Sharing the kinetic energy among the terms of the potential 2r² + r³

In the continuum in three dimensions, H = −∇² + V(r) (ħ = 1, mass ½), with V(r) = 2r² + r³. Bound the lowest level E for ℓ = 1, ℓ = 3 and ℓ = 5 by splitting H into two one-term problems. Errors, in brackets, are relative to the kinetic energy.

Bounds are rounded outwards (lower ones down, upper ones up), and the scaled levels ε are rounded down. Errors come from the printed numbers.

Give each term a share x of T = −∇². The lowest level of a sum is at least the sum of the lowest levels, which by scaling are √2 √x ε for 2r² and x^(3/5) ε for r³. Each ε is the level for coefficients of unit size. It depends on λ, where the centrifugal term is (λ² − ¼)/r². For r², ε = 2 + 2λ. Validated node counts bound ε from below in the other cases. The best shares make ⟨T⟩ equal in the pieces' own ground states. Next, λ²/r² can have its own shares y, so that a piece's kinetic part is proportional to x(−d²/dr² − 1/(4r²)) + yλ²/r², and its own λ is λ√(y/x). The best y make the pieces agree on ⟨1/r²⟩ too. Moments are uncertified, as is a piece's slack, which is its energy in the true state minus its lowest level. Errors are measured from the middle of the true level's interval.

For ℓ = 1, λ = 1.5, and the true level has 9.090249 < E < 9.090250, ⟨T⟩ ≈ 4.95 and ⟨1/r²⟩ ≈ 1.29. With ε = 5 and 6.19185, equal shares give 5.000000 + 4.085098, or E ≥ 9.0850 (0.11%), and ⟨T⟩ ≈ 5.00 and 4.90. Shares 0.511 and 0.489 give 5.05470 + 4.03093, or E ≥ 9.0856 (0.094%), with ⟨T⟩ ≈ 4.95 and 4.95, and ⟨1/r²⟩ ≈ 1.32 and 1.27. With both kinds of share:
term | x | y | own λ | ε | level | ⟨1/r²⟩ | share of slack
2r² | 0.48 | 0.53 | 1.5762 | 5.15238 | 5.04828 | 1.30 | 53%
r³ | 0.52 | 0.47 | 1.4261 | 5.98099 | 4.03994 | 1.30 | 47%
This sums to E ≥ 9.0882 (0.041%), so y removes 56% of the error. The radial function r exp(−½(r/b)²) has ⟨H⟩ ≈ 2.5/b² + 5b² + 4.51352b³. At b = 0.711 that is 4.94539 + 2.52761 + 1.62227, so E ≤ 9.0953 (0.10%). The radial function r exp(−½(r/b)^2.1) has ⟨H⟩ ≈ 2.7623715/b² + 4.528626b² + 3.869888b³. At b = 0.747 that is 4.950407 + 2.527014 + 1.613096, so E ≤ 9.09052 (0.0055%).

For ℓ = 3, λ = 3.5, and the true level has 17.118237 < E < 17.118238, ⟨T⟩ ≈ 9.41 and ⟨1/r²⟩ ≈ 0.590. With ε = 9 and 12.2734, equal shares give 9.0000 + 8.0974, or E ≥ 17.097 (0.23%), and ⟨T⟩ ≈ 9.00 and 9.72. Shares 0.458 and 0.542 give 8.61371 + 8.49893, or E ≥ 17.1126 (0.060%), with ⟨T⟩ ≈ 9.40 and 9.41, and ⟨1/r²⟩ ≈ 0.597 and 0.584. With both kinds of share:
term | x | y | own λ | ε | level | ⟨1/r²⟩
2r² | 0.42 | 0.469 | 3.6985 | 9.39707 | 8.612557 | 0.590
r³ | 0.58 | 0.531 | 3.3489 | 11.7919 | 8.504339 | 0.590
This sums to E ≥ 17.1168 (0.015%), so y removes 75% of the error. The radial function r³ exp(−½(r/b)^2.1) has ⟨H⟩ ≈ 5.0923677/b² + 7.956834b² + 8.547388b³. At b = 0.736 that is 9.400785 + 4.310185 + 3.407743, so E ≤ 17.11872 (0.0051%).

For ℓ = 5, λ = 5.5, and the true level has 25.563166 < E < 25.563167, ⟨T⟩ ≈ 14.1 and ⟨1/r²⟩ ≈ 0.392. With ε = 13 and 18.9161, equal shares give 13.00000 + 12.47997, or E ≥ 25.479 (0.60%), and ⟨T⟩ ≈ 13.0 and 15.0. Shares 0.423 and 0.577 give 11.95717 + 13.59994, or E ≥ 25.5571 (0.043%), with ⟨T⟩ ≈ 14.1 and 14.1, and ⟨1/r²⟩ ≈ 0.395 and 0.389. With both kinds of share:
term | x | y | own λ | ε | level | ⟨1/r²⟩
2r² | 0.38 | 0.431 | 5.8575 | 13.7149 | 11.95637 | 0.392
r³ | 0.62 | 0.569 | 5.2689 | 18.1254 | 13.60575 | 0.392
This sums to E ≥ 25.5621 (0.0076%), so y removes 82% of the error. The radial function r⁵ exp(−½(r/b)^2.1) has ⟨H⟩ ≈ 7.473131/b² + 11.311b² + 14.173972b³. At b = 0.727 that is 14.139491 + 5.978192 + 5.446215, so E ≤ 25.56390 (0.0052%).